A strict-correlation bound on the ground state of three electrons hopping on 11 sites in a row

A finite lattice model has three spin-polarized electrons, at most one per site. The sites are at A 0, B 1, C 2, D 3, E 4, F 5, G 6, H 7, J 8, K 9, L 10. The softened Coulomb pair energy 120/(r + 2) is rounded to w = 40, 30, 24, 20, 17, 15, 13, 12, 11, 10 at distances r = 1, 2, 3, 4, 5, 6, 7, 8, 9, 10. An attraction −w to each of D and E (−60 on the site itself) gives the rounded site energies v = A −44, B −54, C −70, D −100, E −100, F −70, G −54, H −44, J −37, K −32, L −28. With n_i counting the particles on site i, the Hamiltonian is Ĥ = T + Σ v_i n_i + W, where W is the total repulsion and T hops with amplitude −t = −15 along the bonds AB, BC, CD, DE, EF, FG, GH, HJ, JK, KL. E₀ is its lowest eigenvalue.

Bounds are rounded outwards (lower ones down, upper ones up). Gaps come from the printed numbers.

The pair energies are
   B  C  D  E  F  G  H  J  K  L
A 40 30 24 20 17 15 13 12 11 10
B    40 30 24 20 17 15 13 12 11
C       40 30 24 20 17 15 13 12
D          40 30 24 20 17 15 13
E             40 30 24 20 17 15
F                40 30 24 20 17
G                   40 30 24 20
H                      40 30 24
J                         40 30
K                            40

Upper bounds. Without hopping, a best configuration (list of occupied sites) is ADE, with repulsion 24 + 20 + 40 = 84 and site energy −244, so E₀ ≤ −160. A trial vector from diagonalizing 165 states gives E₀ ≤ −208.718, with ⟨n⟩ = A 0.05, B 0.20, C 0.38, D 0.54, E 0.69, F 0.21, G 0.19, H 0.27, J 0.26, K 0.16, L 0.05. Gaps are relative to the 48.718 that hopping gains.

Lower bounds. For any potential u, Ĥ = (T + Σ (v_i + u_i) n_i) + (W − Σ u_i n_i). The first part describes free fermions, and is at least the sum of its lowest filled levels, which are rounded down here. The second is classical, and is at least its minimum over the 165 configurations.
1. Take u = 0. The filled levels sum to −119.862 − 96.152 − 77.775 = −293.789. The classical minimum is 44, at AFL. So E₀ ≥ −249.789 (gap 84%).
2. Take u = −v, which leaves bare hopping. The filled levels sum to −28.978 − 25.981 − 21.214 = −76.173. The classical minimum is 84 − 244 = −160, at ADE (tied with BDE, CDE, DEF, DEG, DEH, DEJ, DEK and DEL). So E₀ ≥ −236.173 (gap 56%).
3. Take the mean field of the trial occupations, Σ_{j≠i} w_ij ⟨n_j⟩, rounded and shifted: u = (8, 14, 19, 21, 15, 31, 24, 15, 8, 4, 0). The filled levels sum to −101.517 − 76.616 − 59.404 = −237.537. The classical minimum is 52 − 49 = 3, at BFK (tied with BFL, CFK and CFL). So E₀ ≥ −234.537 (gap 53%).
4. Maximize over u, which is Kohn–Sham theory with the strictly correlated functional, and round: u = (11, 20, 29, 41, 41, 34, 25, 16, 10, 5, 0). The filled levels sum to −80.198 − 61.818 − 54.475 = −196.491. The classical minimum is 71 − 86 = −15, at ADF (tied with 11 others). So E₀ ≥ −211.491 (gap 5.7%).

Before u is rounded, mixtures of the free ground states and of the classical minima share one density, A 0.09, B 0.25, C 0.38, D 0.55, E 0.63, F 0.25, G 0.22, H 0.25, J 0.21, K 0.13, L 0.04 (uncertified). The determinant of the filled levels is itself a trial state, with energy at most −208.0. The gap of 2.773 has two sources: the trial vector lies 0.496 above step 4's sum of levels and 2.277 above its classical minimum. Eight of the vector's likeliest configurations are
configuration | repulsion W | Σu | W − Σu above its minimum | probability
DEJ | 40 + 17 + 20 = 77 | 92 | 0 | 0.082
DEH | 40 + 20 + 24 = 84 | 98 | 1 | 0.078
CEH | 30 + 17 + 24 = 71 | 86 | 0 | 0.072
CEJ | 30 + 15 + 20 = 65 | 80 | 0 | 0.066
DEK | 40 + 15 + 17 = 72 | 87 | 0 | 0.054
CEG | 30 + 20 + 30 = 80 | 95 | 0 | 0.050
DEG | 40 + 24 + 30 = 94 | 107 | 2 | 0.045
CEK | 30 + 13 + 17 = 60 | 75 | 0 | 0.041

Changing the hopping, with u optimized anew and each gap relative to that hopping's gain:
t | E₀ ≥, with u = 0 | E₀ ≥, best u | E₀ ≤ | gap
1 | −226.1 | −161.9367 | −161.8978 | 2.0%
2 | −226.4 | −164.133 | −163.988 | 3.6%
8 | −232.7 | −182.58 | −180.77 | 8.7%
15 | −249.8 | −211.491 | −208.718 | 5.7%
20 | −267.0 | −234.49 | −231.34 | 4.4%
80 | −548.4 | −530.42 | −526.59 | 1.0%